Gap of a frustration-free condensate with 4 modes

N bosons with annihilators a, b, c, d have the Hamiltonian H/N, where H = B₁†B₁ + B₂†B₂ + B₃†B₃ + B₄†B₄ + B₅†B₅ + B₆†B₆ + B₇†B₇ and
B₁ = ab − ac
B₂ = ab − b²
B₃ = ac − bc
B₄ = ad − bd
B₅ = ad − cd
B₆ = b² − c²
B₇ = bc − c²
Bound the least nonzero level Δ as N → ∞.

All bounds are rounded outwards (lower ones down, upper ones up). The percentage width comes from the printed bounds.

H is a sum of positive terms hᵢⱼ, one for each pair of particles. On monomials in the creation operators it acts by differentiation, and is an integer matrix. It conserves n(d). Two particles: H = [[2,−1,−2,0,0], [−1,2,0,−1,0], [−1,0,4,0,−2], [0,−1,0,2,−2], [0,0,−2,−1,4]] on ab,ac,b²,bc,c²; H = [[2,−1,−1], [−1,1,0], [−1,0,1]] on ad,bd,cd; and H = 0 on any other pair. So a pair term has norm at most 6.45.

Upper bounds. A condensate φ on which every B vanishes has zero energy. Move one boson to an eigenvector of the weighted sum of ∇B∇Bᵀ/|φ|². That state is an eigenstate of H/N up to an error of order 1/√N, so each nonzero eigenvalue x is at least Δ. A search for condensates with low x gave these examples. By amplitudes a:b:c:d,
1:0:0:0 has [[0,0,0,0], [0,2,−1,0], [0,−1,2,0], [0,0,0,2]], x(x − 1)(x − 2)(x − 3) = 0, so Δ ≤ 1.
0:0:0:1 has [[2,−1,−1,0], [−1,1,0,0], [−1,0,1,0], [0,0,0,0]], x²(x − 1)(x − 3) = 0, so Δ ≤ 1.
1:1:1:0 has [[2,−2,0,0], [−2,8,−6,0], [0,−6,6,0], [0,0,0,0]]/3, x²(3x² − 16x + 12) = 0, so Δ ≤ (8 − 2√7)/3 ≤ 0.90284.
3:3:3:1 has [[20,−19,−1,0], [−19,73,−54,0], [−1,−54,55,0], [0,0,0,0]]/28, x²(112x² − 592x + 471) = 0, so Δ ≤ (74 − √2179)/28 ≤ 0.9758.
1:1:1:2 has [[10,−6,−4,0], [−6,12,−6,0], [−4,−6,10,0], [0,0,0,0]]/7, x²(x − 2)(7x − 18) = 0, so Δ ≤ 2.
1:1:1:4 has [[34,−18,−16,0], [−18,24,−6,0], [−16,−6,22,0], [0,0,0,0]]/19, x²(361x² − 1520x + 1476) = 0, so Δ ≤ (40 − 2√31)/19 ≤ 1.520.

Lower bounds. H² sums products of pair terms that coincide (≥ 0), share one particle (T) or are disjoint (R ≥ 0). If T + tR ≥ κH for n particles and some fixed t, averaging over the n-subsets of N particles gives T + tR(n − 3)/(N − 3) ≥ κH(N − 2)/(n − 2). For large N the left side is at most H², so Δ ≥ κ/(n − 2). For n = 3, κ is the least generalized eigenvalue away from the zero mode. On the classes of connected states on which H acts:
a²b,a²c,ab²,abc,ac²,b³,b²c,bc²,c³: H = [[4,−2,−2,0,0,0,0,0,0], [−2,4,0,−1,0,0,0,0,0], [−2,0,8,−1,−2,−6,0,0,0], [0,−2,−2,6,−4,0,−4,0,0], [0,0,−2,−2,8,0,0,−2,0], [0,0,−2,0,0,12,0,−2,0], [0,0,0,−2,0,0,8,−2,−6], [0,0,0,0,−2,−6,−2,8,−6], [0,0,0,0,0,0,−2,−2,12]], T = [[10,−8,−12,3,0,12,0,0,0], [−8,10,4,−6,2,0,4,0,0], [−12,4,50,−8,−12,−84,2,12,0], [6,−12,−16,36,−32,6,−36,12,12], [0,2,−12,−16,46,24,10,−24,6], [4,0,−28,1,8,102,0,−24,12], [0,4,2,−18,10,0,52,−12,−60], [0,0,12,6,−24,−72,−12,60,−72], [0,0,0,2,2,12,−20,−24,102]], κ = 0.1573
a²d,abd,acd,b²d,bcd,c²d: H = [[4,−1,−1,0,0,0], [−2,5,−1,−4,−1,0], [−2,−1,5,0,−2,−2], [0,−2,0,6,0,−2], [0,−1,−2,0,4,−2], [0,0,−1,−2,−1,6]], T = [[8,−5,−5,4,3,2], [−10,22,−3,−26,−5,8], [−10,−3,20,6,−8,−14], [4,−13,3,22,1,−8], [6,−5,−8,2,12,−6], [2,4,−7,−8,−3,18]], 149κ⁵ − 2125κ⁴ + 11044κ³ − 25438κ² + 25252κ − 8716 = 0, κ = 0.7792
ad²,bd²,cd²: H = [[4,−2,−2], [−2,2,0], [−2,0,2]], T = [[12,−6,−6], [−6,4,2], [−6,2,4]], (κ − 1)(κ − 3) = 0, κ = 1
So Δ ≥ 0.157.
For n = 4, t = 1, κ is the least generalized eigenvalue away from the zero mode. On the classes of connected states on which H acts:
the 14 states connected to a³b: κ = 0.45797
the 10 states connected to a³d: κ = 1.6088
a²d²,abd²,acd²,b²d²,bcd²,c²d²: H = [[8,−2,−2,0,0,0], [−4,8,−1,−6,−2,0], [−4,−1,8,0,−3,−4], [0,−3,0,8,0,−2], [0,−2,−3,0,6,−2], [0,0,−2,−2,−1,8]], T + R = [[56,−24,−24,12,10,8], [−48,72,0,−72,−20,16], [−48,0,68,12,−26,−48], [12,−36,6,56,4,−16], [20,−20,−26,8,36,−8], [8,8,−24,−16,−4,48]], 323κ⁵ − 10075κ⁴ + 118176κ³ − 646760κ² + 1649664κ − 1566592 = 0, κ = 2.5030
ad³,bd³,cd³: H = [[6,−3,−3], [−3,3,0], [−3,0,3]], T + R = [[36,−18,−18], [−18,12,6], [−18,6,12]], (κ − 2)(κ − 6) = 0, κ = 2
So Δ ≥ 0.228.

Lower bounds on Δ as n grows. Knabe's version uses only the n-particle gap ε and the pair term's norm, and the other columns are κ/(n − 2):
n | largest matrix | gap ε of H ≥ | Knabe (ε − 6.45)/(n − 2) | t = 0 | t = 1 | t = 100 | seconds
3 | 9 | 2 | none | 0.157 | 0.157 | 0.157 | 0.04
4 | 14 | 2.435 | none | 0.178 | 0.228 | 0.422 | 0.06
5 | 20 | 2.903 | none | 0.193 | 0.292 | 0.604 | 0.06
7 | 35 | 4.106 | none | 0.210 | 0.405 | 0.810 | 0.08
10 | 65 | 6.518 | 0.0085 | 0.224 | 0.551 | 0.8933 | 0.1
15 | 135 | 11.43 | 0.383 | 0.235 | 0.725 | 0.9010 | 0.4
25 | 350 | 20.73 | 0.620 | 0.244 | 0.820 | 0.90188 | 3

So 0.90188 ≤ Δ ≤ 0.90284, a width of 0.11% of the upper bound. A worst state (uncertified) at n = 25, t = 100 has mean composition 35:32:33:≈0%, against 33:33:33:0% (100% in all before rounding) for the best condensate above.